The 0–0 Franck–Condon factor for ³⁹K¹⁶O⁻ → ³⁹K¹⁶O

In the photodetachment of ³⁹K¹⁶O⁻, each electronic state has a vibrational Hamiltonian H = −B d²/dρ² + V on ρ = r/rₑ > 0, where r is the bond length and z = 1 − 1/ρ. In cm⁻¹, for the reduced mass 11.34 u, without rotation or electron spin:

³⁹K¹⁶O⁻ (³Π): rₑ = 2.501 Å, B = 0.2377, V = 97600z² − 126000z³ − 46000z⁴ − 40000z⁵ + 1300000z⁶, fitted to CCSD(T)/def2-TZVPPD energies from 2.15 to 3.13 Å.
³⁹K¹⁶O (²Π): rₑ = 2.365 Å, B = 0.2658, V = 143400z² − 144000z³ − 98000z⁴ + 70000z⁵ + 1900000z⁶, fitted to CCSD(T)/def2-TZVPP energies from 2.05 to 2.87 Å.

Outside those ranges each V is only made to keep a single well. These rounded numbers define the problem. Use energy bounds to enclose q, the squared overlap in r of the two exact ground states. All claims are about this model, not about experiment.

Bounds, including any figure marked "at least", are rounded outwards (lower ones down, upper ones up), with Eckart's ε − L and α rounded up, and β − L down. Percentages, ratios and ⟨V⟩ (as ε less the kinetic energy) come from the printed numbers, but ε − L for several functions does not.

If a trial state has energy ε, and L ≤ E₀ and ε < β ≤ E₁, then Eckart's inequality limits its angle α from the ground state: sin²α ≤ (ε − L)/(β − L), in radians. A better L is Temple's, ε − σ²/(β − ε), where σ² is the energy variance. Kratzer's potential D(z − η)² supplies a first L, and β, through its levels D(1 − η)²(1 − g/n²), with g = D/B and n = v + ½ + √(g + ¼).

For ³⁹K¹⁶O⁻, V ≥ 65030(z − 0.0004)² − 0.04 (g = 273580) gives L = 124.0, and V ≥ 65000(z − 0.001)² − 1 gives β = 369.6. The state ρ^638.97 exp(−637ρ) has kinetic energy 0.2377·637²/1276.94 = 75.533 and ⟨V⟩ ≈ 76.210, so ε ≤ 151.743. Then sin²α ≤ 27.8/245.6, and α ≤ 0.344. Its energy variance is 46.15, so Temple's bound is L = 151.531, which gives sin²α ≤ 0.212/218.0 and α ≤ 0.0312. On a grid, uncertified, α = 0.0075.

For ³⁹K¹⁶O, V ≥ 108750(z − 0.0003)² − 0.05 (g = 409140) gives L = 169.7, and V ≥ 109000(z − 0.0007)² − 1 gives β = 507.2. The state ρ^733.75 exp(−732ρ) has kinetic energy 0.2658·732²/1466.5 = 97.117 and ⟨V⟩ ≈ 97.571, so ε ≤ 194.688. Then sin²α ≤ 25.0/337.5, and α ≤ 0.276. Its energy variance is 39.03, so Temple's bound is L = 194.563, which gives sin²α ≤ 0.125/312.6 and α ≤ 0.0200. On a grid, uncertified, α = 0.0054.

In r the trial states decay as exp(−254.69812r) and exp(−309.51374r), and peak at 2.5087 and 2.3707 Å. With I(n, k) = Γ(n)/kⁿ their overlap is

I(1373.72, 564.21186)/√(I(1278.94, 509.39624)·I(1468.5, 619.02748)) ≈ 0.57690 ≈ cos 0.95587.

Angles between states obey the triangle inequality, so with Temple's bounds the exact states are 0.95587 ± 0.0512 apart, and 0.285 ≤ q ≤ 0.382. The table's later rows mix in neighbouring powers of ρ, equally on both sides, and θ is the angle between the two trial states.

functions | L from | ε − L of ³⁹K¹⁶O⁻ | α of ³⁹K¹⁶O⁻ | ε − L of ³⁹K¹⁶O | α of ³⁹K¹⁶O | θ | q | width/0.333336 | time
1 | Kratzer | 27.8 | 0.344 | 25.0 | 0.276 | 0.9559 | [0.00, 0.90] | 270% | –
1 | Temple | 0.212 | 0.0312 | 0.125 | 0.0200 | 0.95587 | [0.285, 0.382] | 29% | 5 ms
3 | Temple | 0.210 | 0.0311 | 0.125 | 0.0200 | 0.95602 | [0.285, 0.382] | 29% | 10 ms
5 | Temple | 0.000197 | 0.000951 | 5.64×10⁻⁵ | 0.000425 | 0.955356 | [0.3319, 0.3346] | 0.81% | 10 ms
7 | Temple | 5.47×10⁻⁶ | 0.000159 | 1.70×10⁻⁶ | 7.38×10⁻⁵ | 0.9553509 | [0.33308, 0.33353] | 0.13% | 20 ms
9 | Temple | 1.70×10⁻⁷ | 2.80×10⁻⁵ | 1.97×10⁻⁸ | 7.94×10⁻⁶ | 0.95535026 | [0.333267, 0.333336] | 0.021% | 30 ms

Three functions gain almost nothing over one. From 1 to 9 functions the sum of Temple's two gaps shrinks 1800000-fold, but that of the angles, which go as their square roots, only 1400-fold. In the last row ³⁹K¹⁶O⁻ contributes 78% of the total. Harmonic states exp(−a(r − rₑ)²/2), with a₁ = 102.443 and a₂ = 131.321 Å⁻² and centres 0.136 Å apart, would give q = [2√(a₁a₂)/(a₁ + a₂)]·exp(−0.136²a₁a₂/(a₁ + a₂)) ≈ 0.34228, too high by at least 0.0089. In the Franck–Condon approximation, at least 66.6% of the transitions leave ³⁹K¹⁶O vibrationally excited. The nine functions put the zero-point energies in [151.69268, 151.69269] and [194.65450, 194.65451], so it changes by an amount in [42.96181, 42.96183] cm⁻¹.

Gaps and ratios use the printed bounds unless stated. Intermediate decimals and uncertified values are each rounded from full precision.